Random isotopes in a harmonic bcc lattice: the zero-point energy

Atoms of mass 1 (A) and 3 (B) on an infinite bcc lattice with A atoms at the corners of cubes and B atoms at their centres move in three dimensions. A spring along the unit vector d costs ½K(d·(x_i − x_j))², with K = 1 to first neighbours (4 springs per atom). Independently, with probability 1/5, each A atom has its mass multiplied by 1/9.
Bound the quantum ground-state energy per atom, e, with ħ = 1.

Bounds and ranges, including those in percent, are rounded outwards (lower ends down, upper ends up). Gaps and other percentages come from the printed bounds.

Let ξ = 1 or 9 be the factor on an A atom's inverse mass, so that ξ_k = ⟨ξᵏ⟩ = 2.6, 17, 146.6, 1313. With D the force-constant matrix in mass-weighted coordinates, e = ½ tr √D per atom. This is 1.81342 to 1.81566 if every ξ = 1, and 4.22907 to 4.23175 if every ξ = 9. It is jointly concave in the ξ's and, as a trace norm, jointly convex in their square roots. By Jensen's inequality, the uniform crystal with ξ = 2.6 gives e ≤ 2.5485, and that with ξ = 1.96 = ⟨√ξ⟩² gives e ≥ 2.2904. With Φ the force constants, D has the spectrum of D′ = √Φ M⁻¹ √Φ, which is linear in the ξ's. Raising one ξ lowers D′^(−1/2), and with it the slope of e in any other, so e is also concave in the probability. Two pure domains thus give e ≥ 4/5 × 1.81342 + 1/5 × 4.22907 ≥ 2.2965.

At most μ₀ = 3 modes per atom can have ω > 0. The moments μ_k = tr Dᵏ per atom are sums over closed walks on the atoms. Staying has the matrix weight Σ K ddᵀ/m, and stepping along a spring −K ddᵀ/m. Using one A atom j times brings a factor ξ_j:
μ₁ = 4/3 + 4ξ₁ = 176/15
μ₂ = 32/27 + (8/3)ξ₁ + (32/3)ξ₂ = 25576/135
μ₃ = 256/243 + (32/9)ξ₁ + (32/3)ξ₂ + (256/9)ξ₃ = 5299328/1215
μ₄ = 2048/2187 + (1024/243)ξ₁ + (1216/81)ξ₂ + (392/243)ξ₁² + (1024/27)ξ₃ + (2048/27)ξ₄ ≈ 105431.4

Now 2e sums ω over the modes, and μ_k sums ω²ᵏ. By Hölder's inequality, e ≤ ½√(μ₀μ₁) ≤ 2.9665 and e ≥ ½√(μ₁³/μ₂) ≥ 1.4599. Polynomials that are nonnegative for ω ≥ 0 and have no odd power beyond ω, summed over the modes, do better:
(ω − 1.5)²(ω − 5)²(ω² + 13ω + 49.75) = ω⁶ − 62ω⁴ + 1636.9375ω² − 4119.375ω + 2798.4375 ≥ 0, so 8238.75e ≤ 2798.4375μ₀ + 1636.9375μ₁ − 62μ₂ + μ₃, or e ≤ 2.4540.
ω(ω − 1.5)²(ω − 5)²(796ω³ + 10348ω² + 44671ω + 65910) = 796ω⁸ − 44282ω⁶ + 736429.75ω⁴ − 3913481.25ω² + 3707437.5ω ≥ 0, so 7414875e ≥ 3913481.25μ₁ − 736429.75μ₂ + 44282μ₃ − 796μ₄, or e ≥ 2.1061.

Such polynomials with n double roots need the moments up to μ_2n, and the best roots are Gauss nodes. The moments are exact, from an expansion in the fluctuations of ξ with the listed number of terms.
n | μ_2n/μ_(2n−1) | terms | e ≥ | e ≤ | gap/upper bound | seconds from n − 1 to n
2 | 24.2 | 1768 | 2.120 | 2.430 | 13% | 0.01
3 | 24.3 | 10648 | 2.217 | 2.317 | 4.3% | 0.05
4 | 24.3 | 58544 | 2.262 | 2.315 | 2.3% | 0.4
5 | 24.3 | 303952 | 2.2781 | 2.3067 | 1.2% | 2
6 | 24.3 | 1545216 | 2.2795 | 2.3029 | 1.0% | 10
The moments haven't caught up with the lower bound from uniform crystals, and 2.2965 ≤ e ≤ 2.3029.

The random mixture lies at most 0.28% above two pure domains. At other probabilities, with n = 5 or the domains for the lower bound:
probability | μ₁ | μ₂ | e ≥ | e ≤ | excess over domains
0.1 | 128/15 | 13768/135 | 2.0549 (domains) | 2.0655 | at most 0.52%
0.25 | 40/3 | 6296/27 | 2.4173 (domains) | 2.4273 | at most 0.42%
0.5 | 64/3 | 12200/27 | 3.0212 (domains) | 3.0299 | at most 0.29%
0.75 | 88/3 | 18104/27 | 3.6251 (domains) | 3.6325 | at most 0.21%
0.9 | 512/15 | 801.72 | 3.9875 (domains) | 3.9946 | at most 0.18%